20 strictly correlated electrons in a three-dimensional harmonic dot

In continuous three-dimensional space, 20 electrons have the angle-averaged density ρ of oscillator orbitals of unit length, with four internal states. By radial nodes and angular momentum, the occupations are 4 in (0, 0), 12 in (0, 1) and 4 in (1, 0). Pairs at distance d repel with w = 1/d. V is the least mean repulsion of any plan, a joint distribution of the 20 positions with density ρ.

Bounds on V are rounded outwards (lower ones down, upper ones up), and percentages come from the printed numbers unless stated otherwise.

A first bound uses only ∫r²ρ = 4·1.5 + 12·2.5 + 4·3.5 = 50. As Σ_{i<j} d² = 20Σ|r_i|² − |Σr_i|², the mean d² of the 190 pairs is at most (2/19)·50 ≈ 5.26, and since w is falling and convex in d², V is at least 190 times w at that d²: V ≥ 82.

Upper bounds. The mean number N(r) within r is 1, 2, … at r = 0.539, 0.702, 0.827, 0.934, 1.03, 1.12, 1.21, 1.29, 1.37, 1.45, 1.53, 1.61, 1.69, 1.78, 1.87, 1.98, 2.10, 2.25, 2.47. Cut ρ into 2000 thin shells of equal weight, deal them into 100 equally likely configurations, optimize each one's angles and rotate it at random. Placing electrons at N(r) = t, 1 + t, 2 + t, … for 0 < t < 1 gives V ≤ 100.996, the zigzag t, 2 − t, 2 + t, 4 − t, 4 + t, … gives 100.915, and annealing the deal gives 100.882 (13 s).

Lower bounds. Suppose w ≥ g = u(r) + u(r′) + Σ_{l≤L} K_l(r, r′) P_l(cos θ) at all radii and mutual angles θ, where each kernel K_l is positive semidefinite. Summed over all pairs and self-pairs, its term is a sum of squared multipole moments, which average at least those of ρ (zero for l > 0). So V ≥ 19∫ρu + ½∬ρρK₀ − ½Σ∫ρK_l(r, r). A semidefinite program finds g in 20 radial splines, and interval arithmetic checks it everywhere, lowering it slightly where needed. Gaps to the best plan are relative to its repulsion:
L | unknowns | V ≥ | gap | time | g at r = r′ = 1.4
0 | 210 | 70.777 | 30% | 5 s | 0.357
1 | 420 | 93.117 | 7.7% | 13 s | 0.504 + 0.221 cos θ
2 | 630 | 97.979 | 2.9% | 12 s | 0.551 + 0.296 cos θ + 0.102 P₂
3 | 840 | 100.167 | 0.71% | 15 s | 0.584 + 0.362 cos θ + 0.177 P₂ + 0.070 P₃
4 | 1050 | 100.688 | 0.19% | 21 s | 0.600 + 0.394 cos θ + 0.222 P₂ + 0.104 P₃ + 0.032 P₄
6 | 1470 | 100.786 | 0.095% | 19 s | 0.608 + 0.410 cos θ + 0.245 P₂ + 0.125 P₃ + 0.050 P₄ + 0.012 P₅
8 | 1890 | 100.789 | 0.092% | 31 s | 0.608 + 0.409 cos θ + 0.245 P₂ + 0.125 P₃ + 0.050 P₄ + 0.012 P₅
Terms of g under 0.0005 in size are left out.

So 100.789 ≤ V ≤ 100.882. What follows is uncertified. In the best plan, multipole fluctuations account for 4% of the unrounded gap (l = 2), 4% (l = 3), 8% (l = 4) and 7% (l = 5). The rest is any other l, w − g on the plan's pairs, and discretization.

The bound's derivative approximates the Kantorovich potential v = δV/δρ; a trap −v would balance the repulsion. The last three columns are averages over the best plan, for an electron at r and for the count within r:
r | N(r) | ρ | v − v(2.9) | r² × outward force | distance to nearest neighbour | count's variance
0.3 | 0.19 | 1.6 | 8.32 | 0.16 | 0.96 | 0.2
0.45 | 0.61 | 1.5 | 8.00 | 0.50 | 0.95 | 0.2
0.79 | 2.69 | 1.1 | 6.95 | 2.26 | 0.99 | 0.7
1 | 4.68 | 0.84 | 6.15 | 3.96 | 1.1 | 0.7
1.2 | 6.94 | 0.66 | 5.33 | 5.91 | 1.1 | 2.0
1.4 | 9.41 | 0.51 | 4.51 | 7.97 | 1.1 | 1.0
1.5 | 10.67 | 0.44 | 4.11 | 8.94 | 1.2 | 0.5
1.7 | 13.12 | 0.32 | 3.34 | 10.75 | 1.3 | 0.8
1.9 | 15.28 | 0.22 | 2.63 | 12.29 | 1.3 | 1.1
2.1 | 17.02 | 0.14 | 1.98 | 13.59 | 1.4 | 0.6
2.6 | 19.36 | 0.027 | 0.642 | 15.73 | 1.7 | 0.5
2.9 | 19.81 | 0.0079 | 0 | 16.46 | 2.0 | 0.2

How closely the rounded series for g follow w at r = r′ = 1.4 (rounded and not yet lowered, they can slightly exceed it):
θ | w | L = 1 | L = 2 | L = 4 | L = 8
15° | 2.736 | 0.717 | 0.929 | 1.286 | 1.365
30° | 1.380 | 0.695 | 0.871 | 1.114 | 1.154
45° | 0.933 | 0.660 | 0.786 | 0.903 | 0.912
60° | 0.714 | 0.615 | 0.686 | 0.715 | 0.714
75° | 0.587 | 0.561 | 0.587 | 0.582 | 0.584
90° | 0.505 | 0.504 | 0.500 | 0.501 | 0.504
105° | 0.450 | 0.447 | 0.434 | 0.450 | 0.450
120° | 0.412 | 0.394 | 0.390 | 0.412 | 0.412
150° | 0.370 | 0.313 | 0.358 | 0.365 | 0.370
180° | 0.357 | 0.283 | 0.357 | 0.356 | 0.357

Each program's dual is a relaxed pair distribution. In any plan 20 + 2⟨Σ_{i<j} P_l(cos θ)⟩ is a mean square, but these distributions need to keep it nonnegative only for l ≤ L:
l | L = 1 | L = 2 | L = 4 | L = 8 | plan
1 | 0.1 | 0.1 | 0.2 | 0.2 | 0.2
2 | −165 | 1.3 | 0.2 | 0.3 | 0.3
3 | 48 | −164 | 3 | 1.6 | 1.8
4 | 153 | 150 | 7 | 9 | 10
5 | −14 | 11 | −43 | 1.8 | 4
6 | −82 | 122 | 111 | 31 | 41